Bounds on ground-state correlations in the Hubbard model on a chain with triangles and three sites per cell at n = 1

Spin-½ electrons move on an infinite one-dimensional lattice with sites A, B and C in each cell. Each cell's bonds, with the far end's cell offset in brackets, are of three types:
  α: A–B, B–A(1)
  β: A–C
  γ: B–B(1)
Coordination numbers are 3 for A, 4 for B, and 1 for C.

  H = −Σ_bonds t T_ij + Σ_sites U d_i,

with T_ij = Σ_σ (c†_iσ c_jσ + h.c.), n_i = n_i↑ + n_i↓ and d_i = n_i↑ n_i↓. Here t = 1 and U = 6. There is n = 1 electron per site, and e is the ground-state energy per site. What can be proved about ⟨d(C0)⟩ and ⟨S(B0)·S(B1)⟩, with S_i the spin at i, and about other local means, in any ground state averaged over the translations and point symmetries of H? Sites are named by position, so B1 is site B of cell 1.

Bounds and proved ranges are rounded outwards (lower ends down, upper ends up). Percentages and ratios come from the printed numbers.

Averaging also over spin rotations changes none of the means bounded here. The state's expectation values (moments) have the given density, and obey four more kinds of constraint. Minimizing and maximizing a mean over all symmetric moments that do so is a semidefinite program, whose dual certifies the range.

Positivity: ⟨O†O⟩ ≥ 0 for every O on one bond, and for all linear combinations of the following. Operators are taken from windows: those of radius 0 to 3, counted in bonds, around the site C0 hold 1, 2, 4 and 8 sites. The largest supplies c_i; b_i. That of radius 2 supplies S_i; {n_i, n_i²}; c_i c_i; c†_i c_j; c_i c_j; ñ_i c_j; S_i c_j; c†_i c_j c_j; S_i S_j; c†_i c_j c_k; S_i c_l. Here a pair i, j is a bond; a triple i, j, k is any three connected sites; l is two bonds from i; ñ_i = n_i − 1; b_iσ = (2n_i,−σ − 1)c_iσ. Adjoints and all spin components are included. Positivity is also imposed for all O on the sites B0 A1 B1 C1. These involve 733 moments and give e ≥ −0.5410.

Energy: a ground state lies below every trial state. Uncorrelated sites, filled at random so as to minimize just the on-site terms, have energy 0. A Hartree–Fock state (local spins up to 0.47, a net spin of 0.08 per site) gives e ≤ −0.3515. Matrix-product states of bond dimension 16, 40 and 100 give e ≤ −0.4645, −0.4695 and −0.4703. So the moments' energy is held below −0.4703.

Stationarity: ⟨[H, O]⟩ = 0 for every number-conserving O. A search among O of low degree gave 29 independent equations with no new moments, raising the bound to −0.5349. Of six simple examples, the three most violated without stationarity follow. We write P_ij = c†_i↑ c†_i↓ c_j↓ c_j↑ + h.c., X_ij = Σ_σ (c†_iσ c_jσ + h.c.) n_i,−σ, Y_ij = Σ_σ (c†_iσ c_jσ + h.c.)(n_i,−σ − n_j,−σ)², S_ij = ½ c†_i σ c_j + h.c. (σ being the Pauli matrices) and R_kij = c†_k↑ c†_k↓ (c_i↓ c_j↑ + c_j↓ c_i↑) + h.c.
O = Σ_σ c†_iσ c_jσ − h.c., with i = C0, j = A0, gives after merging equivalent terms
  −2⟨n(A0)⟩ + 2⟨n(C0)⟩ − 6⟨X(A0,C0)⟩ + 6⟨X(C0,A0)⟩ + 2⟨T(B0,C0)⟩ = 0.
From the best trial state's unrounded means these terms are about −2.02, 2.02, −3.10, 3.27 and −0.17, which cancel to two decimals. Without stationarity, the moments found at the lowest and highest ⟨d(C0)⟩ make it −2.57 and 2.37.
O = Σ_σ n_i,−σ c†_iσ c_jσ − h.c., with i = C0, j = A0, gives after merging equivalent terms
  4⟨d(C0)⟩ − ⟨n(A0) n(C0)⟩ + 4⟨S(A0)·S(C0)⟩ + 2⟨P(A0,C0)⟩ − 3⟨X(A0,C0)⟩ + 3⟨X(C0,A0)⟩ + 3⟨Y(A0,C0)⟩ + 2⟨X(C0,B0)⟩ = 0.
From the best trial state's unrounded means these terms are about 0.20, −0.94, −2.36, 0.15, −1.55, 1.63, 2.97 and −0.10, which cancel to two decimals. Without stationarity, the moments found at the lowest and highest ⟨d(C0)⟩ make it −2.51 and 2.38.
O = Σ_σ n_i,−σ c†_iσ c_jσ − h.c., with i = A0, j = C0, gives after merging equivalent terms
  4⟨d(A0)⟩ − ⟨n(A0) n(C0)⟩ + 4⟨S(A0)·S(C0)⟩ + 2⟨P(A0,C0)⟩ + 3⟨X(A0,C0)⟩ − 3⟨X(C0,A0)⟩ + 3⟨Y(A0,C0)⟩ − ⟨n(A0) T(B0,C0)⟩ + 4⟨S(A0)·S(B0,C0)⟩ + 2⟨R(A0,B0,C0)⟩ = 0.
From the best trial state's unrounded means these terms are about 0.30, −0.94, −2.36, 0.15, 1.55, −1.63, 2.97, 0.18, −0.42 and 0.20, which cancel to two decimals. Without stationarity, the moments found at the lowest and highest ⟨d(C0)⟩ make it 0.13 and −0.33.

Stability: the state is a ground state of H − μN for some chemical potential μ, so ⟨O†[H − μN, O]⟩ ≥ 0. This is imposed for linear combinations of one-site operators from the window of radius 2. Since μ is unknown, they have to conserve N. For Hermitian O it is the sum rule ⟨[O, [H, O]]⟩ ≥ 0:
  O = d(C0) gives ⟨X(C0,A0)⟩ ≥ 0;
  O = n(C0) gives ⟨T(A0,C0)⟩ ≥ 0.

The table has the proved ranges as constraints are added, and then as some are weakened again.
constraints | ⟨d(C0)⟩ | ⟨S(B0)·S(B1)⟩ | seconds
single bonds and energy | 0.000 to 0.594 | −0.747 to 0.248 | 0.1
positivity and energy | 0.000 to 0.174 | −0.624 to 0.141 | 6
+ stationarity | 0.021 to 0.097 | −0.552 to 0.117 | 5
+ stability | 0.021 to 0.097 | −0.552 to 0.117 | 5
all four, with the mean-field ceiling −0.3515 | 0.000 to 0.173 | −0.606 to 0.231 | 6
no energy ceiling | 0.000 to 0.774 | −0.650 to 0.250 | 5
no energy ceiling and no stability | 0.000 to 0.946 | −0.650 to 0.250 | 5
For ⟨d(C0)⟩, stationarity narrows the range by 56%. With no ceiling it is 10 times as wide, and there stability cuts 18% of the range. For ⟨S(B0)·S(B1)⟩, stationarity narrows the range by 13%. With no ceiling it is 1.3 times as wide.

With all constraints, the proved ranges are these, beside uncertified values.
mean | bonds apart | proved range | best trial state | mean field
⟨n(B0)⟩ | 0 | 0.909 to 1.031 | 0.982 | 0.997
⟨n(C0)⟩ | 0 | 0.965 to 1.062 | 1.009 | 1.002
⟨n(A0)⟩ | 0 | 0.968 to 1.065 | 1.009 | 1.001
⟨d(C0)⟩ | 0 | 0.021 to 0.097 | 0.049 | 0.029
⟨d(B0)⟩ | 0 | 0.038 to 0.156 | 0.079 | 0.074
⟨d(A0)⟩ | 0 | 0.057 to 0.130 | 0.076 | 0.064
⟨T(B0,B1)⟩ | 1 | 0.228 to 1.140 | 0.723 | 0.475
⟨T(A0,C0)⟩ | 1 | 0.470 to 1.118 | 1.045 | 0.650
⟨T(A0,B0)⟩ | 1 | 0.234 to 0.826 | 0.434 | 0.466
⟨S(B0)·S(B1)⟩ | 1 | −0.552 to 0.117 | −0.276 | −0.109
⟨S(A0)·S(B0)⟩ | 1 | −0.324 to 0.048 | −0.076 | −0.108
⟨S(A0)·S(C0)⟩ | 1 | −0.654 to −0.126 | −0.590 | −0.243
⟨n(B0) n(B1)⟩ | 1 | 0.728 to 1.038 | 0.917 | 0.959
⟨n(A0) n(B0)⟩ | 1 | 0.897 to 1.012 | 0.964 | 0.963
⟨n(A0) n(C0)⟩ | 1 | 0.898 to 1.038 | 0.941 | 0.950
⟨P(A0,C0)⟩ | 1 | 0.028 to 0.099 | 0.076 | 0.053

The sign of the spin correlation is antiferromagnetic for ⟨S(A0)·S(C0)⟩, and left open for ⟨S(B0)·S(B1)⟩ and ⟨S(A0)·S(B0)⟩. The ranges exclude none of the mean-field values. The energy itself is known to 14% of the 0.4703 gained over the uncorrelated sites: −0.5349 ≤ e ≤ −0.4703.